Adding strictly correlated dipoles to 7 sites of a honeycomb lattice

A finite lattice model has any number of dipoles, at most one per site. Along two unit vectors at 60°, the sites are A (3,0), B (1,1), C (2,1), D (0,2), E (2,2), F (3,2), G (1,3):

      A
   B C
  D   E F
     G

The dipolar pair energy 200/r³ is rounded to w = 200, 38, 25, 11, 7 at squared distances r² = 1, 3, 4, 7, 9. For 0 ≤ x ≤ 1 the mean occupations are ρ = A 0.9, B x, C 0.6, D x, E 0.3, F 0.3, G 0.3. A plan is a mixture of configurations (lists of occupied sites) with these means, and V(x) is the least mean repulsion of any plan.

The pair energies are
   B   C   D   E   F   G
A 38 200  11  38  25  11
B    200 200  38  11  25
C         38 200  38  38
D             25   7  38
E                200 200
F                     38

Lower bounds. For a potential u on the sites, let c be the least of repulsion minus summed u over the 128 configurations. Averaging over a plan gives V(x) ≥ c + Σ u_i ρ_i(x), a line of slope u_B + u_D. Each u below is optimal at the stated x, and a configuration that attains c is in brackets.
1. At x = 0, u = (225, 49, 238, 18, 76, 63, 49) has c = 74 − 337 = −263 (ABF) and Σuρ = 401.7 + 67x, so V ≥ 138.7 + 67x.
2. At x = 1, u = (274, 463, 476, 287, 139, 81, 112) has c = 768 − 1581 = −813 (ABCDF) and Σuρ = 631.8 + 750x, so V ≥ −181.2 + 750x.
3. Lines 1 and 2 cross at x ≈ 0.47, where u = (236, 250, 425, 87, 127, 70, 87) has c = 114 − 613 = −499 (ABE) and Σuρ = 552.6 + 337x, so V ≥ 53.6 + 337x.
4. Lines 1 and 3 cross at x ≈ 0.32, where u = (236, 96, 285, 56, 110, 70, 56) has c = 114 − 442 = −328 (ABE) and Σuρ = 454.2 + 152x, so V ≥ 126.2 + 152x.
5. Lines 2 and 3 cross at x ≈ 0.57, where u = (249, 412, 439, 236, 128, 70, 87) has c = 512 − 1187 = −675 (ABCG) and Σuρ = 573 + 648x, so V ≥ −102 + 648x.
6. Lines 1 and 4 cross at x ≈ 0.15, where u = (225, 76, 265, 36, 103, 63, 49) has c = 114 − 404 = −290 (ABE) and Σuρ = 426 + 112x, so V ≥ 136 + 112x.
7. Lines 3 and 4 cross at x ≈ 0.39, where u = (236, 110, 285, 70, 110, 70, 70) has c = 114 − 456 = −342 (ABE) and Σuρ = 458.4 + 180x, so V ≥ 116.4 + 180x.
8. Lines 3 and 5 cross at x ≈ 0.50, where u = (249, 411, 438, 235, 127, 70, 87) has c = 512 − 1185 = −673 (ABCG) and Σuρ = 572.1 + 646x, so V ≥ −100.9 + 646x.
9. Lines 2 and 5 cross at x ≈ 0.78, where u = (263, 438, 465, 262, 128, 70, 87) has c = 687 − 1428 = −741 (ABCD) and Σuρ = 601.2 + 700x, so V ≥ −139.8 + 700x.
10. Lines 1 and 6 cross at x = 0.06, where u = (225, 67, 256, 36, 94, 63, 49) has c = 74 − 355 = −281 (ABF) and Σuρ = 417.9 + 103x, so V ≥ 136.9 + 103x.
11. Lines 4 and 6 cross at x ≈ 0.25, where u = (225, 85, 274, 45, 103, 63, 49) has c = 114 − 413 = −299 (ABE) and Σuρ = 431.4 + 130x, so V ≥ 132.4 + 130x.
12. Lines 5 and 9 cross at x ≈ 0.73, where u = (249, 424, 451, 248, 128, 70, 87) has c = 512 − 1211 = −699 (ABCG) and Σuρ = 580.2 + 672x, so V ≥ −118.8 + 672x.
13. Lines 2 and 9 cross at x ≈ 0.83, where u = (274, 449, 476, 273, 139, 81, 98) has c = 768 − 1553 = −785 (ABCDF) and Σuρ = 627.6 + 722x, so V ≥ −157.4 + 722x.
14. Lines 4 and 11 cross at x ≈ 0.28, where u = (229, 89, 278, 49, 103, 63, 49) has c = 114 − 421 = −307 (ABE) and Σuρ = 437.4 + 138x, so V ≥ 130.4 + 138x.

Upper bounds. At both ends, and wherever the highest line changes, a plan attains it:
x = 0: 0.3 AE + 0.2 ACF + 0.2 ACG + 0.1 AC + 0.1 AG + 0.1 CF costs 0.3·38 + 0.2·263 + 0.2·249 + 0.1·200 + 0.1·11 + 0.1·38 = 138.7.
Lines 1 and 10, x = 1.8/36 = 0.05: 0.3 ACG + 0.3 AE + 0.1 AC + 0.1 ACF + 0.1 CF + 0.05 ABF + 0.05 ADF costs 0.3·249 + 0.3·38 + 0.1·200 + 0.1·263 + 0.1·38 + 0.05·74 + 0.05·43 = 142.05.
Lines 10 and 6, x = 0.9/9 = 0.1: 0.3 ACG + 0.2 AE + 0.1 ABF + 0.1 AC + 0.1 ACF + 0.1 ADE + 0.1 CF costs 0.3·249 + 0.2·38 + 0.1·74 + 0.1·200 + 0.1·263 + 0.1·74 + 0.1·38 = 147.2.
Lines 6 and 11, x = 3.6/18 = 0.2: 0.3 ACG + 0.2 ADE + 0.1 ABE + 0.1 ABF + 0.1 AC + 0.1 ACF + 0.1 CF costs 0.3·249 + 0.2·74 + 0.1·114 + 0.1·74 + 0.1·200 + 0.1·263 + 0.1·38 = 158.4.
Lines 11 and 14, x = 2/8 = 0.25: 0.3 ACG + 0.15 ABE + 0.15 ADE + 0.1 ABF + 0.1 AC + 0.1 ACF + 0.1 CDF costs 0.3·249 + 0.15·114 + 0.15·74 + 0.1·74 + 0.1·200 + 0.1·263 + 0.1·83 = 164.9.
Lines 14 and 4, x = 4.2/14 = 0.3: 0.3 ACG + 0.2 ABE + 0.1 ABF + 0.1 ACD + 0.1 ACF + 0.1 ADE + 0.1 CDF costs 0.3·249 + 0.2·114 + 0.1·74 + 0.1·249 + 0.1·263 + 0.1·74 + 0.1·83 = 171.8.
Lines 4 and 7, x = 9.8/28 = 0.35: 0.3 ACG + 0.25 ABE + 0.1 ABF + 0.1 ACD + 0.1 ACDF + 0.1 CDF + 0.05 ADE costs 0.3·249 + 0.25·114 + 0.1·74 + 0.1·249 + 0.1·319 + 0.1·83 + 0.05·74 = 179.4.
Lines 7 and 3, x = 62.8/157 = 0.4: 0.3 ABE + 0.2 ACDF + 0.2 ACG + 0.1 ABG + 0.1 ACD + 0.1 CDF costs 0.3·114 + 0.2·319 + 0.2·249 + 0.1·74 + 0.1·249 + 0.1·83 = 188.4.
Lines 3 and 8, x = 154.5/309 = 0.5: 0.3 ABE + 0.3 ACDF + 0.1 ABG + 0.1 ACD + 0.1 ACDG + 0.1 BCG costs 0.3·114 + 0.3·319 + 0.1·74 + 0.1·249 + 0.1·336 + 0.1·263 = 222.1.
Lines 8 and 5, x = 1.1/2 = 0.55: 0.3 ABE + 0.2 ACDF + 0.15 ACDG + 0.1 ABDF + 0.1 ACD + 0.1 BCG + 0.05 ABCG costs 0.3·114 + 0.2·319 + 0.15·336 + 0.1·292 + 0.1·249 + 0.1·263 + 0.05·512 = 254.4.
Lines 5 and 12, x = 16.8/24 = 0.7: 0.3 ABDE + 0.2 ABCG + 0.2 ACDF + 0.1 ABDF + 0.1 ACD + 0.1 BCG costs 0.3·350 + 0.2·512 + 0.2·319 + 0.1·292 + 0.1·249 + 0.1·263 = 351.6.
Lines 12 and 9, x = 21/28 = 0.75: 0.3 ABDE + 0.25 ABCG + 0.1 ABDF + 0.1 ACD + 0.1 ACDF + 0.1 BCDF + 0.05 ACDG costs 0.3·350 + 0.25·512 + 0.1·292 + 0.1·249 + 0.1·319 + 0.1·494 + 0.05·336 = 385.2.
Lines 9 and 13, x = 17.6/22 = 0.8: 0.3 ABDE + 0.2 ABCG + 0.1 ABCD + 0.1 ABDF + 0.1 ACDF + 0.1 ACDG + 0.1 BCDF costs 0.3·350 + 0.2·512 + 0.1·687 + 0.1·292 + 0.1·319 + 0.1·336 + 0.1·494 = 420.2.
Lines 13 and 2, x = 23.8/28 = 0.85: 0.3 ABDE + 0.15 ABCG + 0.15 ACDG + 0.1 ABCD + 0.1 ABCDF + 0.1 ABDF + 0.1 BCDF costs 0.3·350 + 0.15·512 + 0.15·336 + 0.1·687 + 0.1·768 + 0.1·292 + 0.1·494 = 456.3.
x = 1: 0.3 ABDE + 0.2 ABCD + 0.2 ABCDG + 0.1 ABCDF + 0.1 ABDFG + 0.1 BCDF costs 0.3·350 + 0.2·687 + 0.2·799 + 0.1·768 + 0.1·404 + 0.1·494 = 568.8.
Mixing neighbouring plans attains it in between, so V is exact throughout. Its greatest sag below its end-to-end chord is 131.65, and relative to that the largest gap was 31% with 2 lines, 16% with 3 or 4, 3.0% with 5, 2.0% with 6 to 8, 0.62% with 9 or 10, 0.49% with 11, 0.47% with 12 and 0.19% with 13.

At a kink two potentials are optimal, so their difference stops a combination of counts n from fluctuating:
x | slope | in every optimal plan
0.05 | 67 → 103 | n(BCDE) = 1
0.1 | 103 → 112 | n(BCE) = 1
0.2 | 112 → 130 | n(BCD) = 1
0.25 | 130 → 138 | n(ABCD) = 2
0.3 | 138 → 152 | n(ABCDEFG) = 3
0.35 | 152 → 180 | n(BDG) = 1
0.4 | 180 → 337 | 140n(BC) + 17n(DEG) = 157
0.5 | 337 → 646 | 161n(B) + 148n(D) + 13n(AC) = 174, and also n(BD) = 1
0.55 | 646 → 648 | n(BCDE) = 2
0.7 | 648 → 672 | n(BCD) = 2
0.75 | 672 → 700 | n(ABCD) = 3
0.8 | 700 → 722 | n(ABCDEFG) = 4
0.85 | 722 → 750 | n(BDG) = 2
For any bias b between 337 and 646, V(x) − bx is least at x = 0.5. Of the slope's overall rise of 683, the kinks where the total number is sharp carry 14 at x = 0.3 (three dipoles) and 22 at x = 0.8 (four dipoles).